One- and two-photon Jaynes–Cummings model: lowest level of a sector

A doublet (σz = ±1, σ₊ = σ₋† = |↑⟩⟨↓|) couples to an untruncated oscillator a. In units of a's quantum,
H = a†a + 0.1σz + 0.2(a²σ₊ + a†²σ₋) + 0.6(aσ₊ + a†σ₋).
Enclose the lowest energy E among the states that H connects to |1,↓⟩ (one quantum).

Bounds are rounded outwards (lower ones down, upper ones up). Gaps, misses and percentage errors come from the printed numbers.

a²σ₊ annihilates |1,↓⟩, and aσ₊ and a†²σ₋ alternately generate |1,↓⟩, |0,↑⟩, |2,↓⟩, |1,↑⟩, |3,↓⟩, …. In this chain d(n) = ⟨n|H|n⟩ and β(n) = ⟨n−1|H|n⟩², counting sites from 0.
|j+1,↓⟩: d(2j) = (j+1) − 0.1 = j + 0.9, β(2j) = 0.04j(j+1).
|j,↑⟩: d(2j+1) = j + 0.1, β(2j+1) = 0.36(j+1).
Thus d = 0.9, 0.1, 1.9, 1.1, 2.9, 2.1, 3.9, 3.1, … and β = 0, 0.36, 0.08, 0.72, 0.24, 1.08, 0.48, 1.44, ….

For any weight q > 0, a link can lower the energy by at most qψ(n)² + (β/q)ψ(n−1)², by a completed square. So H ≥ diag R, with R(n) = d(n) − q(n) − β(n+1)/q(n+1) and q(0) = 0. The weights q(2j) = 0.4(j+1) and q(2j+1) = 0.3(j+1) give, for n ≥ 1,
R(2j) = j + 0.9 − 0.4(j+1) − 1.2 = 0.6j − 0.7,
R(2j+1) = j + 0.1 − 0.3(j+1) − 0.1(j+1) = 0.6j − 0.3.
So R = −0.3, −0.3, −0.1, 0.3, 0.5, … and E ≥ R(0) = −0.3.

Now keep sites 0 to 4 exact. For the tail, q(2j) = 0.8(j+1) and q(2j+1) = 0.625(j+1) give, for n ≥ 1,
R(2j) = j + 0.9 − 0.8(j+1) − 0.576 = 0.2j − 0.476,
R(2j+1) = j + 0.1 − 0.625(j+1) − 0.05(j+1) = 0.325j − 0.575.
Beyond site 4, R(n) ≥ R(5) = 0.075 ≥ x = −0.262, so there the pivots of H − x, eliminated inwards by p(n) = d(n) − x − β(n+1)/p(n+1), are at least q(n). From q(5) = 1.875, rounding down:
p(4): 3.162 − 1.08/1.875 → 2.586
p(3): 1.362 − 0.24/2.586 → 1.269
p(2): 2.162 − 0.72/1.269 → 1.594
p(1): 0.362 − 0.08/1.594 → 0.311
p(0): 1.162 − 0.36/0.311 → 0.004
All are positive, so E ≥ −0.262. The state ψ = (26, −50, 9, −6, 1) has Σψ² = 3294 and Σdψ² = 608.4 + 250 + 153.9 + 39.6 + 2.9 = 1054.8, and the links subtract 2(1300√0.36 + 450√0.08 + 54√0.72 + 6√0.24) ≥ 1912, so ⟨H⟩ ≤ (1054.8 − 1912)/3294 ≤ −0.26.

The coupling lowers the level by S = d(1) − E ≈ 0.360. Each row is a separate certificate, whose pivots keep more digits than the worked ones.
last site kept | lower (pivots) | upper (chain cut there) | gap/S | time
1 | −0.276 (tail) | −0.221 | 0.15 | 4 ms
2 | −0.261 | −0.250 | 0.031 | 4 ms
3 | −0.26054 | −0.25954 | 0.0028 | 2 ms
4 | −0.26046 | −0.26027 | 5.3e-4 | 3 ms
6 | −0.2604252 | −0.2604236 | 4.4e-6 | 3 ms
7 | −0.260424788 | −0.260424714 | 2.1e-7 | 3 ms
(tail): set by the least R further out.

The bound −0.3 misses by 11% of S, of which 29% is ⟨R⟩ − R(0) and 71% the dropped squares. Uncertified, ⟨a†a⟩ ≈ 0.263 and ⟨σz⟩ ≈ 0.544.

Second-order perturbation theory about site 1 gives 0.1 − 0.36/0.8 − 0.08/1.8 ≈ −0.394, which is too low by 37% of S.

With the couplings scaled by λ, new round weights, and the miss and S taken from each row's upper bound:
λ | bound from the least R | E | its miss/S
0.25 | 0.06500 | [0.07008, 0.07009] | 17%
0.5 | −0.02000 | [−0.01033, −0.01032] | 8.8%
1.5 | −0.6500 | [−0.5792, −0.5791] | 10%
2 | −1.300 | [−0.968, −0.967] | 31%
3 | −5.29 | [−2.41, −2.40] | 116%